Torsional levels of 2,4-difluorophenol

Let φ be the C(also bonded to C and F)–C–O–H dihedral angle of 2,4-difluorophenol (SMILES Oc1ccc(F)cc1F). In cm⁻¹, on 2π-periodic functions,

H = −F d²/dφ² + V, F = 20.8, V = 1028 − 439 cos φ − 596 cos 2φ − 8 cos 3φ + 15 cos 4φ.

V was fitted to MP2/def2-TZVP energies along a relaxed scan (rms error 1 cm⁻¹), and F to the inverse reduced moment of inertia; the rounded numbers define H. Let E₀ < E₁ < … be the levels whose states are even in φ. Bound the ground level E₀ and the spacings above it, and find what they prove about the shape of 2,4-difluorophenol. All claims are about this model, not about experiment.

Bounds, including derived ones, the tabulated min U and any figure marked "at least", are rounded outwards (lower ones down, upper ones up). Percentages come from the printed numbers.

Between 0° and 180°, V peaks at 99° (1672.0). The well at 0° has V = 0.00 and V″ = 2655.0, so its harmonic quantum is √(2·20.8·2655.0) = 332.34 and its harmonic ground level 166.17. The well at 180° has V = 894.00 and V″ = 1633.0, so its harmonic quantum is √(2·20.8·1633.0) = 260.64 and its harmonic ground level 1024.32.

For any S(φ), Barta's inequality with exp S gives E₀ ≥ min U, where U = V − 20.8(S″ + S′²). A cosine series S makes U a polynomial in cos φ, whose minimum is checked by Sturm's theorem.

S = 7.8 cos φ gives U ≈ 395.26 − 276.76 cos φ + 36.74 cos 2φ − 8.00 cos 3φ + 15.00 cos 4φ, with the minimum 161.59 at 15°.

S = 8.463 cos φ − 0.162 cos 2φ gives a U with the minima 162.431 at 15° and 162.510 at 88°.

S = 8.279034 cos φ − 0.064826 cos 2φ − 0.022473 cos 3φ gives a U with the minima 162.60296 at 11° and 162.60308 at 34°.

cosines in S | best min U found | distance to the upper bound 162.604359, relative to the zero-point energy 163 | time
1 | 161.5 | 0.68% | 80 ms
2 | 162.43 | 0.11% | 100 ms
3 | 162.6029 | 0.00090% | 200 ms
4 | 162.604290 | 4.2×10⁻⁵% | 300 ms

Excited levels need another argument. Keep cos mφ for m ≤ M. Within the omitted waves H ≥ 20.8m², and only the first 4 of them couple back, so a finite matrix bounds every level from below. That floor passes E₂ only from m ≈ √(1020/20.8) = 7.0. The upper ends are Ritz values, and the results after this table use M = 20. Rows that would repeat the one above are left out.

M | E₀ | E₂ | time
4 | [110, 183] | [654, 1047] | 5 ms
8 | [162.577, 162.650] | [1020.0589, 1020.0675] | 8 ms
12 | [162.604357, 162.604362] | [1020.064568, 1020.064569] | 10 ms
16 | [162.604358, 162.604359] | [1020.064568, 1020.064569] | 10 ms

In this table Barta's bound with 4 cosines is passed at M = 12. The lowest harmonic level, 166.17, is too high by at least 3.5.

With E₁ in [780.2174, 780.2175], the spacing E₁ − E₀ is 617.61 to 617.62. The same truncation works in the other sector, where the bounds are subtracted before rounding. Among sin mφ, the lowest level is 317.37 to 317.38 above E₀. E₀ is about 1509.4 below the lowest peak, at 99°.

Which levels belong to the well at 180°? A Ritz vector's residual, over the certified distance to the neighbouring levels, bounds the error in any probability (Davis–Kahan), here by 5×10⁻⁹. The weights from 99° to 180°, with its symmetric images, are:

level | energy | weight
E₀ | [162.604358, 162.604359] | ≤ 0.001
E₁ | [780.2174, 780.2175] | ≤ 0.001
E₂ | [1020.064568, 1020.064569] | ≥ 0.999

So E₂ is the first of these levels to lie mostly in that range, and it is below the well's rim, 1672.0. That conformer of 2,4-difluorophenol is 857.46 to 857.47 cm⁻¹ above the ground level. Against the well at 0°, the minima alone would say 894.00, and the harmonic levels 858.15.

Gaps and ratios use the printed bounds unless stated. Intermediate decimals and uncertified values are each rounded from full precision.